One electron on the bare nuclei of H₃FSi (SMILES F[SiH3])

The 5 nuclei of H₃FSi are fixed by this idealized Z-matrix, in bohr and degrees:
F1
Si2 F1 3.05
H3 Si2 2.8 F1 109
H4 Si2 2.8 F1 109 H3 120
H5 Si2 2.8 F1 109 H3 −120
One nonrelativistic electron in ℝ³ has H = −½Δ − Σ Zᵢ/rᵢ in atomic units. We enclose the deepest levels of this ion, H₃FSi²⁵⁺.

Bounds are rounded outwards (lower ones down, upper ones up). Percentages come from the printed numbers.

Near a nucleus Z, the other 4 attract by Φ + U₁ + U₂ + …, where the multipole Uₗ has the angular mean square (Mₗrˡ)²/(2l+1), so M₁ is the field. Its 1s level should be near e = −Z²/2 − Φ. Distances are shown rounded, but all sums use them unrounded.
F1: Φ = 14/3.05 + 3×1/4.76 ≈ 5.220, so e ≈ −45.720. The fields, 1.5 from Si2, 0.044 from H3, 0.044 from H4 and 0.044 from H5, combine to M₁ = 1.61; M₂ = 0.508 and M₃ = 0.163.
Si2: Φ = 9/3.05 + 3×1/2.8 ≈ 4.022, so e ≈ −102.022. The fields, 0.97 from F1, 0.13 from H3, 0.13 from H4 and 0.13 from H5, combine to M₁ = 0.843; M₂ = 0.271 and M₃ = 0.128.

Cutting space into disjoint balls and their exterior, with Neumann conditions, lowers every level. For a nucleus alone in a ball of radius d, the slopes of hydrogen's regular s and p solutions at Zd give floors, in units of Z²: Si (d = 1) has its first two levels above −0.501×196 and −0.127×196; F (d = 1.2) has its first two levels above −0.501×81 and −0.136×81; H (d = 0.6) has no level under −2.557. In Si2's ball the others attract by at most Σ Z/(distance − 1) ≈ 9/2.05 + 3×1/1.8, which rounds up to 6.1. The exterior's potential is harmonic, so it is lowest on some ball's surface. For each ball, here are that attraction, the floors under its first two levels, and the floor under the potential on its surface.
ball | others | first | second | surface
F1 | 8.5 | −49.1 | −19.6 | −16.0
Si2 | 6.1 | −104.3 | −31.0 | −20.1
H3 (the worst H) | 9.1 | −11.7 | – | −10.8
So at most 2 levels lie under ρ = −31, set by Si2's second level, and the ground energy is at least −104.3, against −338 for the united atom.

With that count, Temple's lower bound lies about σ²/(−31 − e) under the energy of a trial function with variance σ². A plain 1s has σ² ≈ M₁²/Z² + 9M₂²/2Z⁴ + 45M₃²/Z⁶. The factor 1 + Σ Uₗ(1/(lZ²) + r/((l+1)Z)), over l ≤ L, cancels those multipoles and gains about 9M₁²/4Z⁴ + 15M₂²/2Z⁶ + 525M₃²/8Z⁸.
F1: σ² ≈ 1.61²/81 + 0.508²/1458 + 0.163²/11810 ≈ 0.032, and with every remainder bounded it is at most 0.033, costing 0.033/14.7 = 0.0022. Polarizing gains 0.00089 + 3.6×10⁻⁶ + 4.1×10⁻⁸, and leaves σ² ≤ 0.00023, 9.4×10⁻⁶, 6.3×10⁻⁶ for L = 1, 2, 3.
Si2: σ² ≈ 0.843²/196 + 0.271²/8537 + 0.128²/167323 ≈ 0.0036, and with every remainder bounded it is at most 0.0037, costing 0.0037/71.0 = 5.2×10⁻⁵. Polarizing gains 4.2×10⁻⁵ + 7.3×10⁻⁸ + 7.3×10⁻¹⁰, and leaves σ² ≤ 9.2×10⁻⁶, 1.2×10⁻⁷, 1.4×10⁻⁸ for L = 1, 2, 3.

Lehmann's method treats the 2 functions together: if (H−λ)(H−ρ) is negative on the span of m of them, m levels lie between λ and ρ. Terms between sites are bounded by Cauchy–Schwarz. This and Ritz's upper bounds take 0.1 s of interval arithmetic. The table has each level's enclosure without polarization, its widths before rounding as L grows, and the best enclosure.
level | near | L=0 | widths at L=1, 2, 3 | best | width/Φ
1 | Si2 | [−102.022300, −102.022248] | 1×10⁻⁷, 2×10⁻⁹, 2×10⁻¹⁰ | [−102.022289937, −102.022289936] | 2×10⁻⁸%
2 | F1 | [−45.7220, −45.7197] | 2×10⁻⁵, 6×10⁻⁷, 4×10⁻⁷ | [−45.7206828, −45.7206823] | 1×10⁻⁵%

To more digits F1's e is in [−45.7197828, −45.7197827], so level 2 lies between 0.000899 and 0.000901 below it. The balls' −104.3 was 2.2% too low.